Contact forces on a line: energy bounds for ABC with masses 2 : 1 : 2

Particles on a continuous line, at zero total momentum, have H = Σpᵢ²/2mᵢ − Σgᵢⱼ δ(xᵢ − xⱼ), with ħ = 1, masses m_A = 2, m_B = 1 and m_C = 2, and couplings g_AC = 1, g_BC = 3 and g_AB = 1, 2 or 5. Bound the bottom E of the spectrum of ABC, and test its stability.

Bounds given as decimals are rounded outwards (lower ones down, upper ones up), and decimal values of ε down. Percentages come from the printed numbers.

Pairs. If the kinetic energy is shared out as Σaᵢⱼpᵢⱼ², with pᵢⱼ conjugate to xᵢ − xⱼ, each attractive pair contributes at least −g²/4a. With μ the reduced mass, the naive a = 1/(4μ) drops the pairs' overall motion, and Hall and Post's a = (mᵢ + mⱼ)/(2μΣm) does not. Their optimized version also mixes spectators' momenta into each pᵢⱼ (particles are numbered alphabetically). Percentages are gaps to the best upper bound, relative to its size.
For g_AB = 1, the attractive pairs AB, AC and BC get a = (3/8, 1/4, 3/8) and E ≥ −2/3 − 1 − 6 = −23/3 (67%), or a = (9/20, 2/5, 9/20) and E ≥ −5/9 − 5/8 − 5 = −445/72 (35%). With p₁₂ = (p₁ − p₂)/2 − (5/38)p₃, p₁₃ = (p₁ − p₃)/2 − (1/4)p₂ and p₂₃ = (p₂ − p₃)/2 − (3/22)p₁, the shares can be a = (0.3102, 0.2850, 0.6900), rounded down, and E ≥ −4.944 (7.7%).
For g_AB = 2, the attractive pairs AB, AC and BC get a = (3/8, 1/4, 3/8) and E ≥ −8/3 − 1 − 6 = −29/3 (57%), or a = (9/20, 2/5, 9/20) and E ≥ −20/9 − 5/8 − 5 = −565/72 (27%). With p₁₂ = (p₁ − p₂)/2 − (3/46)p₃, p₁₃ = (p₁ − p₃)/2 − (5/42)p₂ and p₂₃ = (p₂ − p₃)/2 − (1/18)p₁, the shares can be a = (0.46946, 0.22587, 0.62847), rounded down, and E ≥ −6.818 (11%).
For g_AB = 5, the attractive pairs AB, AC and BC get a = (3/8, 1/4, 3/8) and E ≥ −50/3 − 1 − 6 = −71/3 (65%), or a = (9/20, 2/5, 9/20) and E ≥ −125/9 − 5/8 − 5 = −1405/72 (36%). With p₁₂ = (p₁ − p₂)/2 + (1/30)p₃, p₁₃ = (p₁ − p₃)/2 + (1/6)p₂ and p₂₃ = (p₂ − p₃)/2 + (3/22)p₁, the shares can be a = (0.66778, 0.15581, 0.49079), rounded down, and E ≥ −15.55 (8.7%).

Orderings. Cut space into the orderings of the particles, and split each contact's g into shares y and y′ for the two orderings that meet there. In one ordering, give the particles numbers u that step up by y from left to right. Completing the squares |∂ᵢΨ + 2mᵢuᵢΨ|², with Σmu shifted to 0, absorbs those shares and leaves the energy ε = −2[Σmu² − (Σmu)²/Σm], so E ≥ min ε. One choice is y = g/2. Another is Barta's, 2mᵢuᵢ = −∂ᵢ ln ψ for ψ = exp(−Σκᵢⱼ|xᵢ − xⱼ|) with κ = μg, and then ε is ψ's local energy. Mirror images are counted together.
For g_AB = 1, κ = 2/3 (AB), 1 (AC) and 2 (BC).
ordering | ε for y = g/2 | 2mu from ψ | its ε
ABC | −42/5 | −5/3, −4/3, 3 | −23/6
ACB | −27/5 | −5/3, −1, 8/3 | −9/2
BAC | −7/5 | −8/3, −1/3, 3 | −35/6
Halving is limited by ABC, where u = (0, 1/2, 2) and E ≥ −2[33/4 − (9/2)²/5] = −42/5 (83%). Barta's choice is limited by BAC, and gives E ≥ −35/6 (27%).
For g_AB = 2, κ = 4/3 (AB), 1 (AC) and 2 (BC).
ordering | ε for y = g/2 | 2mu from ψ | its ε
ABC | −63/5 | −7/3, −2/3, 3 | −23/6
ACB | −27/5 | −7/3, −1, 10/3 | −43/6
BAC | −3 | −10/3, 1/3, 3 | −47/6
Halving is limited by ABC, where u = (0, 1, 5/2) and E ≥ −2[27/2 − 6²/5] = −63/5 (105%). Barta's choice is limited by BAC, and gives E ≥ −47/6 (27%).
For g_AB = 5, κ = 10/3 (AB), 1 (AC) and 2 (BC).
ordering | ε for y = g/2 | 2mu from ψ | its ε
ABC | −162/5 | −13/3, 4/3, 3 | −47/6
ACB | −27/5 | −13/3, −1, 16/3 | −115/6
BAC | −63/5 | −16/3, 7/3, 3 | −107/6
Halving is limited by ABC, where u = (0, 5/2, 4) and E ≥ −2[153/4 − (21/2)²/5] = −162/5 (126%). Barta's choice is limited by ACB, and gives E ≥ −115/6 (34%).

Best shares. Maximizing min ε, with y + y′ ≥ g at each contact, is a convex problem, whose solution is rounded here. The last column compares its multipliers with the orderings' probabilities in the best one-term trial state, each rounded so that they add up to 1. For g_AB = 1:
ordering | y | ε | probability
ABC | −0.115, 1.459 | −4.604 | 0.322 / 0.342
ACB | 0.262, 1.541 | −4.611 | 0.399 / 0.408
BAC | 1.115, 0.738 | −4.613 | 0.279 / 0.250
So E ≥ −4.613, and with six decimals in y, E ≥ −4.609 (0.41%, 0.06 s).
For g_AB = 2:
ordering | y | ε | probability
ABC | 0.45, 1.27 | −6.186 | 0.305 / 0.348
ACB | 0.39, 1.73 | −6.234 | 0.374 / 0.360
BAC | 1.55, 0.61 | −6.250 | 0.321 / 0.292
So E ≥ −6.250, and with six decimals in y, E ≥ −6.225 (1.1%, 0.02 s).
For g_AB = 5:
ordering | y | ε | probability
ABC | 2.14, 0.45 | −14.56 | 0.314 / 0.376
ACB | 0.71, 2.55 | −14.52 | 0.303 / 0.263
BAC | 2.86, 0.29 | −14.62 | 0.383 / 0.361
So E ≥ −14.62, and with six decimals in y, E ≥ −14.57 (1.8%, 0.01 s).

Upper bounds. The state exp(−Σ c × gap between neighbours) is continuous if each rate c depends only on the two groups that the gap separates, and an ordering then has weight Π1/c, as does its mirror image.
For g_AB = 1, ψ has c = 5/3 (A|BC), 8/3 (B|AC) and 3 (C|AB), and the weighted mean of its ε gives E ≤ −301/66. Rates (1.9, 2.6, 3.1) give −4.578, and a sum of six such terms gives −4.590 (0.8 s).
For g_AB = 2, ψ has c = 7/3 (A|BC), 10/3 (B|AC) and 3 (C|AB), and the weighted mean of its ε gives E ≤ −473/78. Rates (2.6, 3.1, 3.2) give −6.126, and a sum of six such terms gives −6.158 (0.6 s).
For g_AB = 5, ψ has c = 13/3 (A|BC), 16/3 (B|AC) and 3 (C|AB), and the weighted mean of its ε gives E ≤ −13.93. Rates (4.8, 5, 3.5) give −14.20, and a sum of six such terms gives −14.31 (0.7 s).

Result. The same method bounds the fragments, whose energies are the break-up thresholds. For g_AB = 1, −4.609 ≤ E ≤ −4.590. The thresholds obey E(BC) ≥ −3, E(AC) ≥ −1/2 and E(AB) ≥ −1/3, so ABC is stable by at least 1.5. For g_AB = 2, −6.225 ≤ E ≤ −6.158. The thresholds obey E(BC) ≥ −3, E(AB) ≥ −4/3 and E(AC) ≥ −1/2, so ABC is stable by at least 3.1. For g_AB = 5, −14.57 ≤ E ≤ −14.31. The thresholds obey E(AB) ≥ −25/3, E(BC) ≥ −3 and E(AC) ≥ −1/2, so ABC is stable by at least 5.9.